A wire with seven sharp bends

A hard-walled strip of width 1 has mitred corners. Its centre line comes from infinity, turns 90° left at A, runs 5, turns 150° right at B, runs 3.5, turns 45° left at C, runs 0.5, turns 30° left at D, runs 3, turns 90° right at E, runs 2, turns 105° left at F, runs 1.5, turns 75° right at G, and goes on for ever. Bound the eigenvalues λₙ of −∇² below the continuum's edge π².

Bounds are rounded outwards (lower ones down, upper ones up), and the sector's radius is rounded down. Gaps and binding energies come from the printed numbers.

A 30° sector of radius 3.863 fits into the outer corner at B, out to the inner corner. The first zero of J₆ is below 9.937, so λ₁ ≤ (9.937/3.863)² ≤ 6.618, which is already below the edge.

Let the two leads start 1/4 beyond the first and last inner corners. Cut each lead off. A hard wall at the cut raises the levels. A Robin wall with the coefficient κ = √(t − ε), where t is that lead's threshold, can only lower any level that lies below the energy ε. With ε at the edge, finite elements (Lehmann–Goerisch from below, Ritz from above) bracket the count:

lead kept, in widths | Robin levels ≥ | hard levels ≤ | count | time
0 | 5.828, 8.275, 8.729, 9.324, 9.909 | 5.829, 8.493, 9.538, 9.933 | 3 to 4 | 0.7 s
1/2 | 5.828, 8.360, 8.985, 9.367, 9.908 | 5.829, 8.426, 9.476, 9.484, 9.949 | 4 | 0.6 s
3/2 | 5.828, 8.389, 9.132, 9.402, 9.906 | 5.829, 8.397, 9.220, 9.431, 9.934 | 4 | 0.7 s

Putting ε at each level gives the lower bounds below, and trial tails that decay at the rate κ give the upper ones. Binding is the edge minus the upper bound.

n | κ | lower | upper | binding/edge | gap/binding
1 | 2.01 | 5.82848 | 5.82857 | 40.9% | 0.0022%
2 | 1.214 | 8.39246 | 8.39342 | 15.0% | 0.065%
3 | 0.8345 | 9.1709 | 9.1728 | 7.06% | 0.27%
4 | 0.6731 | 9.4149 | 9.4163 | 4.59% | 0.31%

So exactly four levels lie below the edge. By the same method, a lone bend has its lowest level in [9.8597, 9.8599] at 30°, [9.8208, 9.8210] at 45°, [9.5159, 9.5166] at 75°, [9.1690, 9.1702] at 90°, [8.6429, 8.6454] at 105° and [5.8233, 5.8309] at 150°. So by the upper bounds λ₁ binds 1.00 times as strongly as the sharpest bend alone. The table gives the trial probabilities (uncertified).

n | AB | BC | CD | DE | EF | FG | both ends
1 | 50.0% | 50.0% | <0.1% | <0.1% | <0.1% | <0.1% | <0.1%
2 | <0.1% | <0.1% | <0.1% | 6.4% | 45.7% | 41.2% | 6.7%
3 | 49.5% | 0.1% | <0.1% | <0.1% | <0.1% | <0.1% | 50.4%
4 | 0.1% | 1.5% | 1.2% | 49.1% | 24.1% | 12.2% | 11.8%